Carrying a lower bound's operators from one geometry to the next: 6 electrons in 6 orbitals of ZnClH₂⁻ with its Zn–H3 and Zn–H4 bonds stretched to 1.85 Å

ZnClH₂⁻, trigonal planar at the metal, with its Zn–H3 and Zn–H4 bonds stretched from 1.58 to 1.85 Å. We keep 6 electrons in 6 localized RHF/def2-SVP orbitals, and freeze the other 44. Filled in the mean field: 1 = d(Zn), 2 = σ(Zn–H3), 3 = σ(Zn–H4). Empty: 4 = σ*(Zn–H4), 5 = p(Zn), 6 = σ*(Zn–H3).

Let a_p and b_p remove an up and a down electron from orbital p, and E_pq = a_p†a_q + b_p†b_q. Then H = Σ h_pq E_pq + ½ Σ (pq|rs) (E_pq E_rs − δ_qr E_ps) is defined by these rounded integrals, with h_pq = h_qp and (pq|rs) = (qp|rs) = (rs|pq). Any others are set to zero. That can drop small repulsion integrals, apart from their mean field, which we add to h. With that and the rounding, this H is only a model of the active space. Energies are in millihartree.
h11 = −2963, h22 = −1686, h33 = −1686, h44 = −1309, h55 = −1441, h66 = −1309, h12 = −27, h13 = −27, h14 = −32, h16 = −32, h23 = −72, h24 = −65, h26 = −63, h34 = −63, h36 = −65, h46 = −160
(11|11) = 1130, (11|22) = 309, (11|33) = 309, (11|44) = 371, (11|55) = 419, (11|66) = 371, (22|22) = 494, (22|33) = 188, (22|44) = 215, (22|55) = 263, (22|66) = 446, (33|33) = 494, (33|44) = 446, (33|55) = 263, (33|66) = 215, (44|44) = 445, (44|55) = 293, (44|66) = 244, (55|55) = 355, (55|66) = 293, (66|66) = 445
(15|15) = 13, (24|24) = 9, (25|25) = 18, (26|26) = 110, (34|34) = 110, (35|35) = 18, (36|36) = 9, (45|45) = 30, (46|46) = 11, (56|56) = 30
(11|12) = 13, (11|13) = 13, (11|14) = 32, (11|16) = 32, (11|23) = 18, (11|24) = 18, (11|26) = 61, (11|34) = 61, (11|36) = 18, (11|46) = 10, (22|24) = −19, (22|26) = −105, (22|34) = 23, (22|36) = 28, (22|46) = 9, (33|24) = 28, (33|26) = 23, (33|34) = −105, (33|36) = −19, (33|46) = 9, (44|16) = 6, (44|24) = 24, (44|26) = 26, (44|34) = −82, (44|36) = −11, (55|23) = 10, (55|24) = 10, (55|26) = 35, (55|34) = 35, (55|36) = 10, (66|14) = 6, (66|24) = −11, (66|26) = −82, (66|34) = 26, (66|36) = 24
(15|25) = −9, (15|35) = −9, (15|45) = −12, (15|56) = −12, (23|26) = 9, (23|34) = 9, (24|26) = 10, (24|46) = 6, (25|35) = 10, (25|45) = 12, (25|56) = 21, (34|36) = 10, (35|45) = 21, (35|56) = 12, (36|46) = 6, (45|56) = 14

E₀ is the lowest energy of this finite-basis H for 6 electrons with total spin 0. ⟨H⟩ is linear in the moments γ_pq = ⟨E_pq⟩ and Γ(pq|rs) = ⟨E_pq E_rs⟩ − δ_qr γ_ps, the spin-free one- and two-electron reduced density matrices (RDMs). As H is real, we can take the state to be real, with γ_pq = γ_qp and Γ(pq|rs) = Γ(rs|pq) = Γ(qp|sr). Minimizing ⟨H⟩ over all values of the moments that meet a chosen set of necessary conditions is a semidefinite program, and gives a lower bound (the variational 2-RDM method, or bootstrap).

Our operators are the excitations E_pq, the triplet excitations M_pq = √6 b_p†a_q, the singlet pairs S_pq = b_q a_p + b_p a_q, the triplet pairs T_pq = √6 a_q a_p, the hole pairs S† and T†, and c_p = √2 a_p and c†. The square roots only clear fractions. Averaging a state over all directions of its spin leaves γ and Γ unchanged, so we always do so, for trial states too. Then γ and Γ determine the averages of our operators' products. Normal ordering gives
⟨E_pq†E_rs⟩ = δ_pr γ_qs + Γ(qp|rs)
⟨S_pq†S_rs⟩ = Γ(pr|qs) + Γ(ps|qr)
⟨T_pq†T_rs⟩ = Γ(pr|qs) − Γ(ps|qr)
For holes, add 2δ_pq w_rs + 2δ_rs w_pq − δ_ps w_rq − δ_rq w_ps to each Γ(pq|rs), where w = δ − γ.

The N-representability conditions that we impose are:
- Sum rules, two for the number of electrons and one for the total spin: Σ γ_pp = 6, Σ_r Γ(pq|rr) = 5γ_pq and Σ_r Γ(pr|rq) = −γ_pq.
- Box bounds: 0 ≤ γ_pp ≤ 2, 0 ≤ Γ(pp|qq) ≤ 4, and any other γ is within ±1 and Γ within ±2.
- ⟨A†A⟩ ≥ 0 for each single operator A above.
- The square O†O has ⟨O†O⟩ ≥ 0 for every real combination O of the operators in a chosen basis, so that their moment matrix ⟨A†B⟩ is positive semidefinite. It has a block for each type of operator, and the constant 1 counts as type E. Complete blocks give the P (S, T), Q (S†, T†) and G (E, M) conditions.

This H is small enough to diagonalize, so we do that first. To make a trial state, we take the main kets of the exact lowest state, and optimize and round their amplitudes. This trial state, which we don't normalize, gives an upper bound. In its kets, pq creates the singlet pair a_p†b_q† + a_q†b_p†, and pp creates a_p†b_p†.
ψ = 200|11 22 33⟩ − 22|11 22 44⟩ − 22|11 33 66⟩ − 4|11 22 46⟩ − 4|11 33 46⟩ − 3|11 22 55⟩ + 3|11 23 55⟩ − 3|11 33 55⟩ − 2|11 22 66⟩ − 2|11 33 44⟩ + 2|11 44 66⟩ − 2|12 33 55⟩ − 2|13 22 55⟩ + |11 22 36⟩ − |11 23 44⟩ − |11 23 66⟩ + |11 24 33⟩ − |22 33 55⟩
Its energy is U ≈ −7354.069, and its correlation energy, counted from its first ket, is 26. The orbitals hold 2.00, 1.97, 1.97, 0.03, 0.00 and 0.03 electrons. By the gap we mean U minus the lower bound, and by a gain or loss a rise or fall of the lower bound. We also solve with complete blocks beforehand, and use that bound and E₀ to judge our progress and decide when to stop.

We start from 51 operators, and add 6 by a quick search that, after each solve, takes the candidate with the highest estimated gain per operator. That gives this basis:
Complete blocks: M, T
Block S†: S22†, S26†, S33†, S34†, S44†, S66†
The bound is then −7388.2.

At each step we look for single operators or small groups that would rule out the current minimizer, and shortlist them, mainly by cheap estimates that use ψ. We try each candidate by solving again, and keep the one that raises the bound most per operator. Those that we show or work through are picked afterwards: the winner, and a sample that favours large gains and violations. Choices are made before rounding, and ties or very near ties are broken arbitrarily. Gains, losses and computed bounds follow from the rounded gaps, so a very small gain or loss shows as zero. Moments, matrix entries, weights and other diagnostics are each rounded from unrounded values, so they can disagree in the last digits, or show as zero when small. Numbers are computed in floating point unless they are called proved. Proved bounds are rounded outwards, and the windows between them come from the printed numbers, as do percentages. By the minimizer we mean the optimal moments, taken near their analytic centre if they aren't unique.

In tables, O combines the new operators, and perhaps some already in the basis, so that its square has a negative average at the minimizer.

Steps 1 to 10, showing only what we keep:
step | gap | add | O | ⟨O†O⟩ | in ψ | gain
1 | 34.1 | S55† | S33† + 0.7 S22† + 0.4 S55† + 0.2 S44† | −0.44 | 0.63 | 5.7
2 | 28.43 | S22, S26, S66 | S66 − 0.8 S26 + 0.2 S22 | −0.58 | 0.033 | 14.50
3 | 13.93 | S46† | S22† + 0.8 S33† + 0.2 S46† + 0.2 S66† + 0.14 S44† | −0.031 | 0.069 | 1.43
4 | 12.50 | S33, S34, S44 | S44 − 0.6 S34 + 0.2 S33 | −0.19 | 0.033 | 5.13
5 | 7.37 | S55 | S55 + 0.9 S66 + 0.1 S22 | −0.056 | 0.0056 | 1.01
6 | 6.36 | S23 | S55 + 0.2 S23 | −0.047 | 0.060 | 0.88
7 | 5.48 | S24 | S55 + 0.7 S24 + 0.1 S23 | −0.019 | 0.025 | 0.48
8 | 5.00 | S11†, S14†, S16† | S11† + 0.8 S16† + 0.7 S14† | −0.068 | 0.0006 | 1.75
9 | 3.25 | S24† | S11† + 0.9 S26† + 0.5 S24† | −0.0077 | 0.0040 | 0.31
10 | 2.935 | S12, S13, S46 | S55 + 0.6 S46 − 0.1 S12 − 0.06 S13 | −0.023 | 0.024 | 0.930

With 18 operators added, the gap is 2.005. We stop here, and accept this gap against the 0.920 that complete blocks would leave. We try removing each operator in turn, and drop M21, M41, M55, M61, T12, T13, T14 and T16, which add little. The gap is then 2.081.

The dual solution is a certificate: it writes ⟨H⟩ as the bound plus nonnegative terms, such as weighted squares. A term's slack is its value in ψ, so the slacks add up to the gap and show where the bound, or ψ, falls short. In a tight certificate, an operator's square can therefore have a large weight only if the operator nearly annihilates ψ. A certificate's split into squares isn't unique, so squares that we quote in different places can come from different splits.

The sum-of-squares certificate for the conditions that we chose, rounded to rational numbers and verified in exact arithmetic, proves E₀ ≥ −7356.150. These are some of its main squares:
weight | operator | slack
97 | S33† − 0.64 S34† − 0.24 S14† + 0.11 S44† + … | 0.10
88 | S22† − 0.78 S26† − 0.22 S16† − 0.22 S24† + … | 0.10
81 | S44 + 0.16 S55 + 0.11 S33 − 0.07 S46 + … | 0.02
50 | M26 + 0.48 M66 + 0.31 M11 − 0.27 M24 + … | 0.14
To see why S33† and S44† go together, note that S33†|11 22 44⟩ = S44†|11 22 33⟩. These kets have amplitudes −22 and 200 in ψ, so they cancel in S33† + 0.11 S44†. Its square averages to 0.0045 in ψ, against 0.052 for S33† alone.
Since S22† puts an electron into the nearly full σ(Zn–H3), it nearly annihilates ψ, and its square averages to only 0.052 there.
Note that S44|11 22 44⟩ = S33|11 22 33⟩. These kets have amplitudes −22 and 200 in ψ, so they cancel in S44 + 0.11 S33. Its square averages to 0.00067 in ψ, against 0.048 for S44 alone.

With the trial state, we have proved −7356.150 ≤ E₀ ≤ −7354.068, a window of 2.082, or 8.0% of ψ's correlation energy. Our earlier diagonalization gave E₀ ≈ −7354.423, so the lower bound is off by 1.727 and the upper by 0.355.

The next geometry: 6 electrons in 6 orbitals of ZnClH₂⁻ with its Zn–H3 and Zn–H4 bonds stretched to 3.25 Å. The orbitals are now 1 = dx²−y²(Zn), 2 = σ(Zn–H3), 3 = σ(Zn–H4), 4 = σ*(H3–Zn–H4), 5 = px(Zn), 6 = py(Zn). We number each geometry's orbitals to match the last as well as we can, by their names, integrals and mean-field density, and carry each operator over by those numbers. H now has these integrals:
h11 = −2705, h22 = −1179, h33 = −1179, h44 = −1294, h55 = −1242, h66 = −1189, h12 = 4, h13 = 4, h14 = −15, h23 = −59, h24 = 112, h26 = −35, h34 = 112, h36 = 35
(11|11) = 1141, (11|22) = 205, (11|33) = 205, (11|44) = 330, (11|55) = 418, (11|66) = 373, (22|22) = 401, (22|33) = 122, (22|44) = 233, (22|55) = 185, (22|66) = 218, (33|33) = 401, (33|44) = 233, (33|55) = 185, (33|66) = 218, (44|44) = 262, (44|55) = 263, (44|66) = 266, (55|55) = 355, (55|66) = 288, (66|66) = 311
(14|14) = 5, (15|15) = 11, (16|16) = 5, (23|23) = 6, (24|24) = 70, (25|25) = 10, (26|26) = 31, (34|34) = 70, (35|35) = 10, (36|36) = 31, (45|45) = 45, (46|46) = 62, (56|56) = 18
(11|14) = 15, (11|23) = 30, (11|24) = −75, (11|26) = 38, (11|34) = −75, (11|36) = −38, (22|23) = −11, (22|24) = 95, (22|26) = −37, (22|34) = −35, (22|36) = 6, (22|46) = −71, (33|23) = −11, (33|24) = −35, (33|26) = −6, (33|34) = 95, (33|36) = 37, (33|46) = 71, (44|23) = 5, (44|24) = −8, (44|34) = −8, (55|14) = −5, (55|23) = 21, (55|24) = −50, (55|26) = 25, (55|34) = −50, (55|36) = −25, (66|14) = 6, (66|23) = 12, (66|24) = −28, (66|26) = 17, (66|34) = −28, (66|36) = −17
(15|25) = 6, (15|35) = 6, (15|45) = −14, (16|46) = 8, (23|24) = −14, (23|26) = 8, (23|34) = −14, (23|36) = −8, (24|26) = −37, (24|36) = 6, (24|46) = −26, (25|35) = 9, (25|45) = −21, (26|34) = −6, (26|46) = −6, (34|36) = 37, (34|46) = 26, (35|45) = −21, (36|46) = −6

As before, we first diagonalize H, solve with complete blocks, and make a trial state:
ψ = 100|11 22 33⟩ − 21|11 22 44⟩ − 21|11 33 44⟩ − 10|11 22 34⟩ − 10|11 24 33⟩ − 9|11 22 46⟩ + 9|11 33 46⟩ − 7|11 23 44⟩ − 4|11 22 66⟩ − 4|11 33 66⟩ + 3|11 23 55⟩ + 3|11 44 66⟩ − 2|11 22 36⟩ + 2|11 23 66⟩ − 2|11 24 36⟩ + 2|11 26 33⟩ + 2|11 26 34⟩ + |11 24 55⟩ + |11 34 55⟩
Its energy is U ≈ −6114.964, and its correlation energy, counted from its first ket, is 48. The orbitals hold 2.00, 1.86, 1.86, 0.23, 0.00 and 0.04 electrons, each rounded separately.

With the same 67 operators, the bound is −6212.9 and the gap is 97.9. This is what removing some of them would lose, for the last H and for this one:
operator | loss before | loss now
M33 | 9.62 | 76.6
M46 | 3.52 | 47.4
M66 | 2.43 | 51.9
S22 | 2.63 | 11.0
S24 | 0.440 | 14.3
S34 | 0.810 | 5.9
S55 | 1.95 | 22.6
S11† | 1.37 | 24.0
S55† | 0.787 | 5.2
S66† | 5.07 | 13.5

Steps 1 to 3, showing only what we keep:
step | gap | add | O | ⟨O†O⟩ | in ψ | gain
1 | 97.9 | S36† | S34† + S36† + 0.8 S33† | −0.85 | 0.053 | 22.5
2 | 75.4 | S23† | S23† − S34† − 0.7 S24† − 0.6 S33† | −0.57 | 0.091 | 20.0
3 | 55.4 | T12†, T13†, T14† | T14† − 0.6 T12† − 0.6 T13† | −2.1 | 0 | 18.3

Step 4. The gap is 37.1. We try 26 candidates, and show 10.
Slack in each block or other part of the certificate, leaving out any that rounds to zero: M 11.6, S 4.5, S† 6.2, T 14.8.
Terms with most slack, taking at most one from each block: the square of T46 + 0.73 T26 + 0.57 T23 + 0.56 T36 + … with weight 9.1 has 12; the square of M66 − 0.5 M33 − 0.47 M22 − 0.41 M26 + … with weight 10 has 3.7; the square of S11† + 0.97 S22† − 0.79 S24† + 0.78 S33† + … with weight 8.6 has 3.1.
(a) The minimizer has Γ(22|46) = 0.25 (0.08 in ψ; coefficient −142 in ⟨H⟩, counting every term with this moment) and Γ(24|62) = −0.12 (−0.04 in ψ; coefficient −74 in ⟨H⟩). For A = T26, B = T24 and C = T14,
⟨A†A⟩ = Γ(22|66) − Γ(26|62) = 0.167
⟨A†B⟩ = Γ(22|46) − Γ(24|62) = 0.374, ⟨B†B⟩ = Γ(22|44) − Γ(24|42) = 0.84
⟨A†C⟩ = Γ(12|46) − Γ(16|42) = 0.17, ⟨B†C⟩ = Γ(12|44) − Γ(14|42) = −0.13, ⟨C†C⟩ = Γ(11|44) − Γ(14|41) = 1.82
So O = A − 0.4B − 0.1C has ⟨O†O⟩ = −0.024, against 0.025 in ψ.
Adding T14 gains 0.5.
(b) The minimizer has Γ(15|45) = 0.23 (0.00 in ψ; coefficient −28 in ⟨H⟩), Γ(16|46) = −0.17 (0.00 in ψ; coefficient 16 in ⟨H⟩), Γ(56|56) = 0.07 (0.00 in ψ; coefficient 18 in ⟨H⟩), Γ(11|44) = 1.24, Γ(14|41) = −0.58, Γ(55|55) = 0.07 and Γ(66|66) = 0.14. For O = S55 − 0.7 S14 − 0.7 S66,
⟨O†O⟩ = 2Γ(55|55) + 0.49[Γ(11|44) + Γ(14|41)] + 0.98Γ(66|66) − 2.8Γ(15|45) − 2.8Γ(56|56) + 1.96Γ(16|46) = 0.14 + 0.32 + 0.14 − 0.64 − 0.20 − 0.33 = −0.57, against 0.12 in ψ.
Adding S14 gains 5.9.
Gains from other candidates: E34, E36 and E42 → 4.6; S16 → 0.8; S12† → 0.3; T16 → 0.5; T16† → 2.6; T23† and T46† → 3.0; T24† → 0.2; T26† → 0.1.
We keep S14, which takes a singlet pair from dx²−y²(Zn) and σ*(H3–Zn–H4). The new certificate has S14 in the square of S55 − 0.55 S66 − 0.32 S14 − 0.23 S24 + …, with weight 23.

Step 5. The gap is 31.2. We try 25 candidates, and show 11.
(a) The minimizer has Γ(33|46) = −0.282 (−0.08 in ψ; coefficient 142 in ⟨H⟩), Γ(36|63) = −0.079 (−0.02 in ψ; coefficient 31 in ⟨H⟩), Γ(33|44) = 0.62, Γ(33|66) = 0.117, Γ(34|43) = −0.18 and Γ(34|63) = 0.109. For O = S36 + 0.4 S34,
⟨O†O⟩ = [Γ(33|66) + Γ(36|63)] + 0.16[Γ(33|44) + Γ(34|43)] + 0.8[Γ(33|46) + Γ(34|63)] = 0.038 + 0.070 − 0.138 = −0.030, against 0.015 in ψ.
Adding S36 gains 1.7.
(b) The minimizer has γ44 = 0.64 (0.23 in ψ). For A = T24†, B = T13† and C = T26†,
⟨A†A⟩ = 6 − 3γ22 − 3γ44 + Γ(22|44) − Γ(24|42) = 0.05
⟨A†B⟩ = Γ(12|34) − Γ(14|32) = 0.09, ⟨B†B⟩ = 6 − 3γ11 − 3γ33 + Γ(11|33) − Γ(13|31) = 0.14
⟨A†C⟩ = −3γ46 + Γ(22|46) − Γ(24|62) = 0.39, ⟨B†C⟩ = Γ(12|36) − Γ(16|32) = −0.14, ⟨C†C⟩ = 6 − 3γ22 − 3γ66 + Γ(22|66) − Γ(26|62) = 0.84
So O = A − 0.5B − 0.5C has ⟨O†O⟩ = −0.26, against 0.032 in ψ.
Adding T24† and T26† gains 0.7, and separately they gain 0.0 and 0.0.
(c) The minimizer has Γ(46|64) = −0.14 (0.02 in ψ; coefficient 62 in ⟨H⟩), Γ(22|46) = 0.24 (0.08 in ψ; coefficient −142 in ⟨H⟩), γ22 = 1.60, γ33 = 1.58, γ66 = 0.17, Γ(22|22) = 1.33, Γ(22|33) = 2.63 and Γ(33|33) = 1.29. For O = E46 − 0.5 E22 + 0.5 E33,
⟨O†O⟩ = [γ66 + Γ(46|64)] + 0.25[γ22 + Γ(22|22)] + 0.25[γ33 + Γ(33|33)] − Γ(22|46) + Γ(33|46) − 0.5Γ(22|33) = 0.03 + 0.73 + 0.72 − 0.24 − 0.28 − 1.32 = −0.36, against 0.017 in ψ.
Adding E22, E33 and E46 gains 11.3.
Gains from other candidates: S16 → 0.2; S12† → 0.1; S13† → 0.0; T14 → 0.1; T16† → 2.7; T24† → 0.0; T26† → 0.0; T36† → 0.0.
We keep E22, E33 and E46. Note that E22|11 22 33⟩ = E33|11 22 33⟩. So this ket of ψ is annihilated by E22 − E33. Its square averages to 0.45 in ψ, against 3.7 for E22 alone. The new certificate has E22 in the square of E46 + 0.4 E33 − 0.39 E22, with weight 89, and its cross terms with E22 supply −70 of the coefficient −142 of Γ(22|46) in ⟨H⟩.

Step 6. The gap is 19.90. We try 24 candidates.
The off-diagonal moments that lower the minimizer's energy most, relative to ψ, are Γ(22|24) = −0.27 (−0.18 in ψ; coefficient 190 in ⟨H⟩), Γ(33|34) = −0.27 (−0.18 in ψ; coefficient 190 in ⟨H⟩), Γ(33|46) = −0.17 (−0.08 in ψ; coefficient 142 in ⟨H⟩) and γ24 = −0.19 (−0.14 in ψ; coefficient 224 in ⟨H⟩).
As a check, we then solve for each operator not yet in block E, with these gains: the constant → 0.00; E11 → 0.00; E12 → 0.00; E13 → 0.00; E14 → 0.02; E15 → 0.00; E16 → 0.21; E21 → 0.12; E23 → 0.59; E24 → 0.01; E25 → 0.00; E26 → 0.25; E31 → 0.09; E32 → 0.91; E34 → 0.03; E35 → 0.00; E36 → 0.57; E41 → 0.02; E42 → 0.00; E43 → 0.04; E44 → 0.00; E45 → 0.00; E51 → 0.00; E52 → 0.00; E53 → 0.00; E54 → 0.00; E55 → 0.00; E56 → 0.00; E61 → 0.10; E62 → 0.34; E63 → 0.50; E64 → 2.70; E65 → 0.00; E66 → 0.03.
The best of these is also the best of our candidates. We keep E64, which moves an electron from σ*(H3–Zn–H4) to py(Zn). The new certificate has E64 in the square of E46 + 0.43 E33 − 0.42 E22 + 0.25 E64, with weight 79, and its cross terms with E64 supply 40 of the coefficient 62 of Γ(46|46) in ⟨H⟩.

With 10 operators added, the gap is 17.20. We stop here to keep the program small. We try removing each operator in turn, and drop 9 that add little. We keep these, with a gap of 18.31:
Block E: E22, E33, E46, E64
Block M: all but M21, M31, M41, M53, M55, M56 and M61
Block S: all but S11, S15, S16, S25, S35, S36, S45, S46 and S56
Block S†: all but S12†, S13†, S15†, S16†, S25†, S35†, S45† and S56†
Block T: T15, T23, T24, T26, T36, T45, T46
Block T†: T12†, T13†, T14†

The sum-of-squares certificate for the conditions that we chose, rounded to rational numbers and verified in exact arithmetic, proves E₀ ≥ −6133.28. These are some of its main squares:
weight | operator | slack
80 | E46 + 0.44 E33 − 0.42 E22 + 0.26 E64 | 0.4
66 | S22† + 0.92 S24† − 0.34 S26† − 0.16 S46† + … | 0.4
62 | S33† + 0.89 S34† + 0.34 S36† + 0.18 S46† + … | 0.5
41 | M33 + 0.8 M22 + 0.74 M44 + 0.51 M11 + … | 0.5
Note that E33|11 22 33⟩ = E22|11 22 33⟩. So this ket of ψ is annihilated by E33 − E22. Its square averages to 0.45 in ψ, against 3.7 for E33 alone.

With the trial state, we have proved −6133.28 ≤ E₀ ≤ −6114.96, a window of 18.32, or 38% of ψ's correlation energy. Our earlier diagonalization gave E₀ ≈ −6115.86, so the lower bound is off by 17.42 and the upper by 0.90.

The next geometry: 6 electrons in 6 orbitals of ZnClH₂⁻ with its Zn–H3 and Zn–H4 bonds stretched to 3.95 Å. H now has these integrals:
h11 = −2647, h22 = −1066, h33 = −1066, h44 = −1206, h55 = −1187, h66 = −1166, h12 = 2, h13 = 2, h14 = −6, h23 = −77, h24 = 124, h26 = −19, h34 = 124, h36 = 19
(11|11) = 1142, (11|22) = 184, (11|33) = 184, (11|44) = 304, (11|55) = 416, (11|66) = 393, (22|22) = 372, (22|33) = 112, (22|44) = 215, (22|55) = 165, (22|66) = 182, (33|33) = 372, (33|44) = 215, (33|55) = 165, (33|66) = 182, (44|44) = 240, (44|55) = 244, (44|66) = 247, (55|55) = 355, (55|66) = 299, (66|66) = 328
(15|15) = 10, (16|16) = 7, (23|23) = 12, (24|24) = 83, (25|25) = 12, (26|26) = 21, (34|34) = 83, (35|35) = 12, (36|36) = 21, (45|45) = 40, (46|46) = 48, (56|56) = 20
(11|14) = 6, (11|23) = 45, (11|24) = −85, (11|26) = 26, (11|34) = −85, (11|36) = −26, (22|23) = −17, (22|24) = 107, (22|26) = −23, (22|34) = −41, (22|36) = 9, (22|46) = −46, (33|23) = −17, (33|24) = −41, (33|26) = −9, (33|34) = 107, (33|36) = 23, (33|46) = 46, (44|24) = −7, (44|34) = −7, (55|14) = −6, (55|23) = 32, (55|24) = −59, (55|26) = 18, (55|34) = −59, (55|36) = −18, (66|14) = 6, (66|23) = 26, (66|24) = −47, (66|26) = 17, (66|34) = −47, (66|36) = −17
(15|25) = 6, (15|35) = 6, (15|45) = −12, (16|46) = 10, (23|24) = −21, (23|26) = 8, (23|34) = −21, (23|36) = −8, (24|26) = −25, (24|36) = 6, (24|46) = −21, (25|35) = 11, (25|45) = −21, (26|34) = −6, (26|36) = 6, (26|46) = −16, (34|36) = 25, (34|46) = 21, (35|45) = −21, (36|46) = −16

As before, we first diagonalize H, solve with complete blocks, and make a trial state:
ψ = 500|11 22 33⟩ − 155|11 22 44⟩ − 155|11 33 44⟩ − 115|11 23 44⟩ − 94|11 22 34⟩ − 94|11 24 33⟩ − 38|11 22 46⟩ + 38|11 33 46⟩ + 28|11 23 55⟩ + 26|11 23 66⟩ + 16|11 44 66⟩ − 15|11 22 66⟩ − 15|11 33 66⟩ − 14|11 24 36⟩ + 14|11 26 34⟩ + 11|11 24 55⟩ + 11|11 34 55⟩ + 11|11 44 55⟩ − 6|11 22 55⟩ + 6|11 24 66⟩ − 6|11 33 55⟩ + 6|11 34 66⟩ + 5|12 33 55⟩ + 5|13 22 55⟩ − 4|11 26 44⟩ + 4|11 26 55⟩ + 4|11 36 44⟩ − 4|11 36 55⟩ + 2|14 23 55⟩
Its energy is U ≈ −5840.804, and its correlation energy, counted from its first ket, is 65. The orbitals hold 2.00, 1.72, 1.72, 0.52, 0.01 and 0.03 electrons.

With the same 68 operators, the bound is −5883.6 and the gap is 42.8. This is what removing some of them would lose, for the last H and for this one:
operator | loss before | loss now
M11 | 68.5 | 60.4
M16 | 42.3 | 18.7
M34 | 6.08 | 10.5
M65 | 4.63 | 1.4
S66 | 30.0 | 20.8
S14† | 0.53 | 0.3
S22† | 85.6 | 129.5

Steps 1 to 4, showing only what we keep:
step | gap | add | O | ⟨O†O⟩ | in ψ | gain
1 | 42.8 | T34 | T24 − T34 + 0.6 T23 | −2.4 | 0.59 | 8.7
2 | 34.1 | E11, E24, E34 | E11 − 0.9 E24 − 0.9 E34 − 0.7 E22 − 0.7 E33 | −1.0 | 0.18 | 8.1
3 | 26.02 | E62 | E34 + 0.8 E24 − 0.7 E11 + 0.7 E33 + 0.5 E22 − 0.4 E62 | −0.24 | 0.32 | 4.26
4 | 21.76 | E36, E42 | E36 + 0.5 E24 + 0.4 E42 + 0.2 E22 | −0.21 | 0.089 | 7.39

Step 5. The gap is 14.37. We try 29 candidates, and show 6.
Slack by part: E 4.4, M 4.6, S 3.4, S† 1.4, T 0.6.
Terms with most slack: the square of E24 + 0.97 E34 + 0.81 E33 + 0.79 E46 + … with weight 22 has 2.8; the square of S55 + 0.31 S66 + 0.25 S44 − 0.22 S24 + … with weight 47 has 2.2; the square of M44 + 0.72 M22 + 0.65 M33 + 0.65 M11 + … with weight 21 has 1.7.
add | O | ⟨O†O⟩ | in ψ | gain
E23 | E46 − 0.4 E22 + 0.4 E23 − 0.4 E24 + 0.4 E33 + 0.2 E64 | −0.043 | 0.070 | 0.97
E26 | E26 − 0.7 E46 − 0.5 E33 − 0.4 E34 + 0.3 E11 + 0.2 E62 | −0.15 | 0.14 | 3.48
E26, E43 | E26 − 0.6 E46 − 0.5 E34 − 0.3 E43 − 0.2 E33 | −0.15 | 0.073 | 5.73
E26, E43, E55 | E26 − 0.6 E34 + 0.6 E55 − 0.4 E43 − 0.2 E33 | −0.22 | 0.071 | 7.35
M56 | M35 − 0.9 M56 | −0.91 | 0.075 | 0.37
S36 | S36 + 0.9 S55 | −0.70 | 0.024 | 1.95
We keep E26, which moves an electron from py(Zn) to σ(Zn–H3). Since E26 takes an electron from the nearly empty py(Zn), it nearly annihilates ψ, and its square averages to only 0.025 there. The new certificate has E26 in the square of E46 − 0.74 E26 + 0.63 E33 − 0.41 E11 + …, with weight 29, and its cross terms with E26 supply 18 of the coefficient 52 of Γ(11|26) in ⟨H⟩.

Step 6. The gap is 10.89. We try 29 candidates, and show 7.
add | O | ⟨O†O⟩ | in ψ | gain
E43 | E36 + E46 + 0.7 E34 + 0.5 E33 + 0.4 E43 − 0.3 E11 | −0.11 | 0.075 | 2.25
E44 | E11 − 0.6 E22 − 0.6 E33 − 0.5 E34 − 0.4 E24 − 0.4 E44 | −0.016 | 0.045 | 2.05
E45, E56 | E45 − 0.8 E56 | −0.089 | 0.033 | 0.02
E55 | E55 − 0.9 E24 − 0.6 E34 − 0.25 E22 − 0.2 E42 + 0.1 E62 | −0.027 | 0.072 | 1.44
M56 | M35 − 0.9 M56 | −0.85 | 0.075 | 0.19
S36 | S36 + 0.9 S55 | −0.65 | 0.024 | 0.92
T25, T35 | T35 − T45 + 0.6 T25 | −0.18 | 0.006 | 0.48
We keep E43, which moves an electron from σ(Zn–H4) to σ*(H3–Zn–H4).

Step 7. The gap is 8.64. We try 24 candidates, and show 8.
Off the diagonal, the energy is lowered most by Γ(11|34) = −0.42 (−0.46 in ψ; coefficient −170 in ⟨H⟩), Γ(34|55) = 0.05 (0.00 in ψ; coefficient −118 in ⟨H⟩) and Γ(24|55) = 0.05 (0.00 in ψ; coefficient −118 in ⟨H⟩).
add | O | ⟨O†O⟩ | in ψ | gain
E12 | E12 − 0.5 E36 + 0.1 E24 − 0.07 E43 − 0.05 E62 − 0.04 E42 | −0.0027 | 0.0052 | 0.01
E13 | E13 − 0.5 E46 + 0.15 E22 − 0.14 E33 + 0.07 E24 − 0.05 E64 | −0.0012 | 0.0021 | 0.01
E32 | E36 − 0.5 E34 − 0.4 E24 + 0.3 E32 − 0.17 E33 + 0.1 E62 | −0.011 | 0.023 | 0.31
E44 | E11 − 0.6 E22 − 0.6 E33 − 0.5 E24 − 0.5 E34 − 0.4 E44 | −0.014 | 0.046 | 2.45
E55 | E55 − 0.9 E24 − 0.5 E34 − 0.25 E22 − 0.2 E42 + 0.1 E62 | −0.016 | 0.062 | 1.62
M56 | M35 − 0.9 M56 | −0.85 | 0.075 | 0.17
S36 | S36 + 0.9 S55 | −0.62 | 0.024 | 0.67
S16† | S16† − 0.1 S26† − 0.1 S36† + 0.04 S46† | −0.0013 | 0.00075 | 0.04
We keep E44, which counts the electrons in σ*(H3–Zn–H4). The sum E22 + E33 + E44 counts the electrons in σ(Zn–H3), σ(Zn–H4) and σ*(H3–Zn–H4) together, and that number fluctuates much less than its parts: its variance is 0.069 in ψ, against 0.65 for E44 alone. The new certificate has E44 in the square of E11 − 0.69 E22 − 0.63 E24 − 0.57 E33 − 0.38 E44 + …, with weight 61.

With 10 operators added, the gap is 6.19. We stop here to keep the program small. We try removing each operator in turn, and drop 12 that add little. We keep these, with a gap of 6.63:
Block E: E11, E22, E24, E26, E33, E34, E36, E42, E43, E44, E46, E62, E64
Block M: all but M21, M31, M41, M51, M52, M53, M54, M55, M56, M61, M62, M63 and M65
Block S: all but S11, S15, S16, S25, S35, S36, S45, S46 and S56
Block S†: all but S12†, S13†, S14†, S15†, S16†, S25†, S35†, S45† and S56†
Block T: T23, T24, T26, T34, T36, T46

The sum-of-squares certificate for the conditions that we chose, rounded to rational numbers and verified in exact arithmetic, proves E₀ ≥ −5847.44. These are some of its main squares:
weight | operator | slack
70 | M44 + 0.93 M66 + 0.92 M33 + 0.91 M22 + … | 0.1
67 | S33† + 0.89 S34† + 0.24 S44† + 0.22 S36† + … | 0.3
64 | S22† + 0.91 S24† + 0.24 S44† − 0.24 S23† + … | 0.1
55 | E11 − 0.67 E22 − 0.66 E24 − 0.64 E34 + … | 1.9

With the trial state, we have proved −5847.44 ≤ E₀ ≤ −5840.80, a window of 6.64, or 10% of ψ's correlation energy. Our earlier diagonalization gave E₀ ≈ −5841.08, so the lower bound is off by 6.36 and the upper by 0.28.

Here is a summary, with the gap that each H has if we give it the final basis, or complete blocks:
Zn–H3 in Å | gap at first | added | dropped | kept | gap then | with the final basis | with complete blocks
1.85 | 34.1 | 18 | 8 | 67 | 2.081 | 112.4 | 0.920
3.25 | 97.9 | 10 | 9 | 68 | 18.31 | 6.48 | 2.032
3.95 | 42.8 | 10 | 12 | 66 | 6.63 | 6.63 | 2.181